Lowest subband of a wire with a stepped section with 100 meV barriers

In this cross-section the outer rectangles reach to infinity. The inner columns are 5, 8 and 8 nm wide, and the inner rows, from the top, 4, 8 and 6 nm high.

  1    2    3    4    5
  6   [7]   8   [9]  10
 11  [12] [13] [14]  15
 16  [17]  18  [19]  20
 21   22   23   24   25

Brackets mark the well material, with V = 0 and effective mass m = 0.35. Elsewhere V = 100 meV and m = 0.4. Bound the lowest level E of −∇·c∇ + V in the plane, where c = (38.1/m) meV·nm². Then bound the probabilities of some well-occupied rectangles.

Bounds, including those on probabilities, are rounded outwards (lower ones down, upper ones up). Gaps and the probabilities' ranges come from the printed bounds.

In meV and nm, c = 108.9 in the well and 95.25 outside. Motion along any one column or row costs at least that line's one-dimensional lowest level ε.

line | well widths | ε ≥
column 1, 6, 11, 16, 21 | no well | 100
column 2, 7, 12, 17, 22 | 18 nm | 2.6
column 3, 8, 13, 18, 23 | 8 nm | 10.2
column 4, 9, 14, 19, 24 | 18 nm | 2.6
column 5, 10, 15, 20, 25 | no well | 100
row 1, 2, 3, 4, 5 | no well | 100
row 6, 7, 8, 9, 10 | 5 nm and 8 nm | 10.2
row 11, 12, 13, 14, 15 | 21 nm | 1.9
row 16, 17, 18, 19, 20 | 5 nm and 8 nm | 10.2
row 21, 22, 23, 24, 25 | no well | 100

With ε as the potential along the other axis, and the smaller c throughout, the adiabatic bound is E ≥ 7.8 by columns and 6.2 by rows. Hard walls around a 21×8 nm rectangle give E ≤ 108.9×505π²/28224 ≤ 19.3, already a bound state.

Hersch's method gives each shared border its own number p, and adds p∫ψ² over that border to the energy on one side and −p∫ψ² on the other, which changes nothing in total. Each rectangle then separates into intervals with these Robin coefficients at their ends (c∂ψ/∂n + pψ = 0), and E is at least the lowest rectangle's level. The table gives each interval's two coefficients and its ground state, with rounded constants and coordinates measured within the rectangle, and adds up the exact levels, each rounded down.

rectangle | x ends: ground state | y ends: ground state | level ≥
1 | (open, −61): exp(0.640x) | (−70, open): exp(−0.735y) | 100 − 39.1 − 51.5 = 9.4
2 | (61, 78): sin(0.418(5−x) + 0.47) | (−101, open): exp(−1.06y) | 100 + 16.6 − 107.1 = 9.5
3 | (−78, −79): cosh(0.830x − 2.5) | (−49, open): exp(−0.514y) | 100 − 65.6 − 25.3 = 9.1
4 | (79, 66): sin(0.299x + 0.35) | (−97, open): exp(−1.02y) | 100 + 8.4 − 98.8 = 9.6
5 | (−66, open): exp(−0.693x) | (−65, open): exp(−0.682y) | 100 − 45.8 − 44.4 = 9.8
6 | (open, −94): exp(0.987x) | (−12, 70): sin(0.180(4−y) + 0.24) | 100 − 92.8 + 3.0 = 10.2
7 | (94, 38): sin(0.380x + 0.41) | (−32, 101): sinh(0.252(4−y) + 0.28) | 15.7 − 7.0 = 8.7
8 | (−38, −43): cosh(0.460x − 1.3) | (−82, 49): cosh(0.861(4−y) + 0.69) | 100 − 20.2 − 70.7 = 9.1
9 | (43, 95): sin(0.278(8−x) + 0.31) | (−20, 97): sin(0.0820(4−y) + 0.092) | 8.3 + 0.7 = 9.0
10 | (−95, open): exp(−0.997x) | (−9, 65): sin(0.213(4−y) + 0.30) | 100 − 94.8 + 4.3 = 9.5
11 | (open, −94): exp(0.987x) | (11, 12): cos(0.161y − 0.62) | 100 − 92.8 + 2.4 = 9.6
12 | (94, −11): sin(0.167x + 0.19) | (31, 32): cos(0.227y − 0.90) | 3.0 + 5.5 = 8.5
13 | (11, −10): sinh(0.0891x + 1.4) | (77, 82): sin(0.296(8−y) + 0.37) | −0.9 + 9.5 = 8.6
14 | (10, 94): sin(0.216(8−x) + 0.25) | (15, 20): cos(0.181y − 0.65) | 5.0 + 3.5 = 8.5
15 | (−94, open): exp(−0.987x) | (5, 9): cos(0.128y − 0.39) | 100 − 92.8 + 1.5 = 8.7
16 | (open, −93): exp(0.976x) | (76, −11): sin(0.0949y + 0.12) | 100 − 90.9 + 0.8 = 9.9
17 | (93, 47): sin(0.394x + 0.43) | (101, −31): sinh(0.273y + 0.30) | 16.8 − 8.2 = 8.6
18 | (−47, −51): cosh(0.540x − 1.6) | (14, −77): cosh(0.808y + 0.18) | 100 − 27.8 − 62.3 = 9.9
19 | (51, 94): sin(0.285(8−x) + 0.32) | (97, −15): sin(0.0332y + 0.037) | 8.8 + 0.1 = 8.9
20 | (−94, open): exp(−0.987x) | (68, −5): sin(0.173y + 0.24) | 100 − 92.8 + 2.8 = 10.0
21 | (open, −54): exp(0.567x) | (open, −76): exp(0.798y) | 100 − 30.7 − 60.7 = 8.6
22 | (54, 92): sin(0.419(5−x) + 0.41) | (open, −101): exp(1.06y) | 100 + 16.7 − 107.1 = 9.6
23 | (−92, −92): cosh(0.967x − 3.9) | (open, −14): exp(0.147y) | 100 − 89.1 − 2.1 = 8.8
24 | (92, 63): sin(0.301x + 0.30) | (open, −97): exp(1.02y) | 100 + 8.6 − 98.8 = 9.8
25 | (−63, open): exp(−0.661x) | (open, −68): exp(0.714y) | 100 − 41.7 − 48.6 = 9.7

Hence E ≥ 8.5, set by rectangles 12 and 14. Subdividing tightens this. Each row below uses the optimal p on its grid for the lower bound, and Rayleigh–Ritz with piecewise biquadratic functions for the upper one. Those end in exponential tails.

parts per inner side | per open side | numbers p | lower | upper | gap/upper | time
1 | 1 | 40 | 8.725 | 9.265 | 5.8% | 6 ms
2 | 2 | 180 | 8.828 | 9.103 | 3.0% | 20 ms
4 | 4 | 760 | 8.972 | 9.050 | 0.86% | 50 ms
8 | 8 | 3120 | 9.022 | 9.043 | 0.23% | 0.3 s
16 | 17 | 13284 | 9.0366 | 9.0419 | 0.059% | 1.9 s

Against 9.0419, the adiabatic 7.8 is 14% too low, Hersch's 8.5 is 6.0% too low, and the hard-wall value is 2.13 times as high.

Add a potential ±v where the ground state has probability P. As a trial state it gives E(±v) ≤ E ± vP, so with E ≤ 9.0419, Hersch's lower bounds on E(+v) and E(−v) confine P.

place | v | E(+v) ≥ | E(−v) ≥ | proved range of P | best trial state
14 | 0.5 | 9.2621 | 8.7721 | 44.0% to 54.0% | 49.1%
13 | 0.5 | 9.1671 | 8.8678 | 25.0% to 34.9% | 29.8%
19 | 1 | 9.1094 | 8.9235 | 6.7% to 11.9% | 9.2%
9 | 2 | 9.1234 | 8.9028 | 4.0% to 7.0% | 5.5%
the barrier | 5 | 9.1091 | 8.9297 | 1.3% to 2.3% | 1.8%